Energy bounds for the spin-½ XXZ chain with bonds from the substitution A → AAB, B → ABA

An infinite chain has spins Sₙ of length ½ (ħ = 1). A bond of type A adds 0.75 (SˣₙSˣₙ₊₁ + SʸₙSʸₙ₊₁) + 0.375 SᶻₙSᶻₙ₊₁ to H, and one of type B adds SˣₙSˣₙ₊₁ + SʸₙSʸₙ₊₁ + 0.5 SᶻₙSᶻₙ₊₁. The letters are those of the infinite word that A → AAB, B → ABA generates. Bound the ground-state energy per site, e.

Bounds are rounded outwards (lower ones down, upper ones up). Gaps come from the printed bounds.

The word begins AABAABABAAABAABABAAABABA. The letter counts transform by [[2, 2], [1, 1]], with leading eigenvalue 3, so A and B have frequencies 2/3 and 1/3. Counting longer words in the substituted ones gives theirs likewise. Share each term equally among the windows of three spins that hold it. H is the sum of the windows' operators, so e is at least the mean of their lowest levels.

bonds | frequency | operator | lowest level
AA | 1/3 | 0.375 (Sˣ₁Sˣ₂ + Sʸ₁Sʸ₂) + 0.1875 Sᶻ₁Sᶻ₂ + 0.375 (Sˣ₂Sˣ₃ + Sʸ₂Sʸ₃) + 0.1875 Sᶻ₂Sᶻ₃ | −(3 + 3√33)/64 ≈ −0.3162
AB | 1/3 | 0.375 (Sˣ₁Sˣ₂ + Sʸ₁Sʸ₂) + 0.1875 Sᶻ₁Sᶻ₂ + 0.5 (Sˣ₂Sˣ₃ + Sʸ₂Sʸ₃) + 0.25 Sᶻ₂Sᶻ₃ | −0.3740
BA | 1/3 | 0.5 (Sˣ₁Sˣ₂ + Sʸ₁Sʸ₂) + 0.25 Sᶻ₁Sᶻ₂ + 0.375 (Sˣ₂Sˣ₃ + Sʸ₂Sʸ₃) + 0.1875 Sᶻ₂Sᶻ₃ | −0.3740

So e ≥ −0.3548.

From above, cut the chain into blocks in symmetrized ground states, so that cut bonds average to zero. For example, open blocks have ground energies −0.469 for A, −0.625 for B, −1.017 for AAA, −1.161 for AAB, −1.082 for ABA and −1.308 for BAB. Optimized cuts give e ≤ −0.271 for blocks of up to 2 spins, −0.292 for 4, −0.302 for 6, −0.305 for 8, −0.308 for 10, −0.309 for 12 and −0.310 for 14. With up to six, the main blocks are BAAAB (52% of the spins), ABAAB (30%) and ABABA (7%). After 6 substitutions A and B become blocks of 729 and 729 spins that tile the chain with the frequencies of A and B. On them, matrix-product states of bond dimension 16 have energies of at most −231.40 and −231.20, so the mean energy over the mean length gives e ≤ −0.3173.

In the optimized lower bounds below, each window may pass to the next any operator on their common spins, which can beat the shares printed above. A gap is the distance to −0.3173, as a fraction of |e| ≈ 0.3173.

spins | words | equal shares | gap | optimized | gap | time
3 | 3 | −0.3548 | 12% | −0.3548 | 12% | 0.1 s
4 | 5 | −0.379 | 19% | −0.354 | 12% | 0.3 s
5 | 7 | −0.343 | 8.1% | −0.333 | 4.9% | 0.6 s
6 | 9 | −0.352 | 11% | −0.332 | 4.6% | 1 s
7 | 11 | −0.337 | 6.2% | −0.3246 | 2.3% | 22 s

Hence −0.3246 ≤ e ≤ −0.3173. The lower bound comes from the optimized windows of seven spins in this table, by a separate certificate that is not printed.